Stability against breakup of charges (+3, −1, −1, −1) of masses (∞, 10, 1, 1) in a plane

Four point charges move in a continuous plane, with H = Σ pᵢ²/2mᵢ + Σᵢ<ⱼ qᵢqⱼ/rᵢⱼ and ħ = 1. Particles 1 to 4 have charges +3, −1, −1, −1 and masses ∞, 10, 1, 1. E is the bottom of the spectrum, with identical particles symmetric in space. Labels such as 12 name groups of particles. Is there a bound state, and by how much?

All bounds are rounded outwards (lower ones down, upper ones up). Percentages come from the printed numbers and, except the first trial function's, are rounded down.

By the HVZ theorem the continuum starts at the lowest breakup into two fragments. A trial energy proves binding only against lower bounds on those. A fragment with no attraction counts as 0, and a pair with attraction −g/r and ν = 1/mᵢ + 1/mⱼ has −2g²/ν. Triples are bounded below by a verified local energy (Barta) or by their pairs. Upper bounds come from Gaussians or from their own breakups. Rounded outwards:
12: g = 3, ν = 0.1, energy −180
13, 14: g = 3, ν = 1, energy −18
123, 124: [−188.524, −188.157], at least 4.5% below its pair 12
134: [−29.616, −29.550], at least 64% below its pair 13

The breakups, up to symmetry, are:
fragments | their charges | energy
123 + 4 | +1, −1 | [−188.524, −188.157]
12 + 34 | +2, −2 | −180
134 + 2 | +1, −1 | [−29.616, −29.550]
13 + 24 | +2, −2 | −18
234 + 1 | −3, +3 | 0
The lowest is 123 + 4. If the lowest breakup has oppositely charged fragments, their 1/r tail binds them. Here every breakup is of that type. So the system is bound whatever a trial function gives.

A first trial function is exp(−Σ aᵢⱼrᵢⱼ²), with a₁₂ = 1400, a₁₃ = a₁₄ = 4.3 and the rest zero. Its kinetic energy is Σaν ≈ (1400 × 0.1 + 2 × 4.3 × 1) ≈ 148.6. Each ⟨1/r⟩ is √(2π/Ω), where Ω is the pair's resistance in a network of conductances aᵢⱼ: Ω₁₂ = 7.143×10⁻⁴, Ω₁₃ = Ω₁₄ = 0.2326, Ω₂₃ = Ω₂₄ = 0.2333, Ω₃₄ = 0.4651. The potential energy is −3 × 93.79 − 6 × 5.197 + 2 × 5.190 + 3.676 ≈ −298.5. The total, about −149.9, is 20% short of −188.524.

Sums of such Gaussians, symmetrized and with every aᵢⱼ locally optimized as a random search adds terms, under a growing cap on their widths, give in ball arithmetic the upper bounds U. Margins are relative, and rounded down.
Gaussians | U | margin below −188.524 | below −188.157 (no proof) | seconds
1 | −151.2 | −19.8% | −19.7% | 0.02
3 | −187.4 | −0.597% | −0.403% | 0.07
8 | −191.3 | 1.47% | 1.67% | 0.3
20 | −192.014 | 1.85% | 2.04% | 0.9
60 | −192.139 | 1.91% | 2.11% | 2.4
200 | −192.147 | 1.92% | 2.12% | 8.5

U first passes −188.524 with eight Gaussians. The system is bound, by at least 3.62. A separate splitting of H into triples gives E ≥ −193.04, so the binding energy is at most 4.89.

In the last trial state (⟨1/r⟩ is rounded so as to raise the energy, and ⟨r⟩ is uncertified):
pairs | qᵢqⱼ | ⟨1/r⟩ | ⟨r⟩ | ⟨r⟩ of the pair alone
12 | −3 | 119.86 | 0.0167 | 0.0167
13, 14 | −3 | 6.9918 | 0.305 | 0.167
23, 24 | +1 | 6.8363 | 0.306 | –
34 | +1 | 3.5722 | 0.471 | –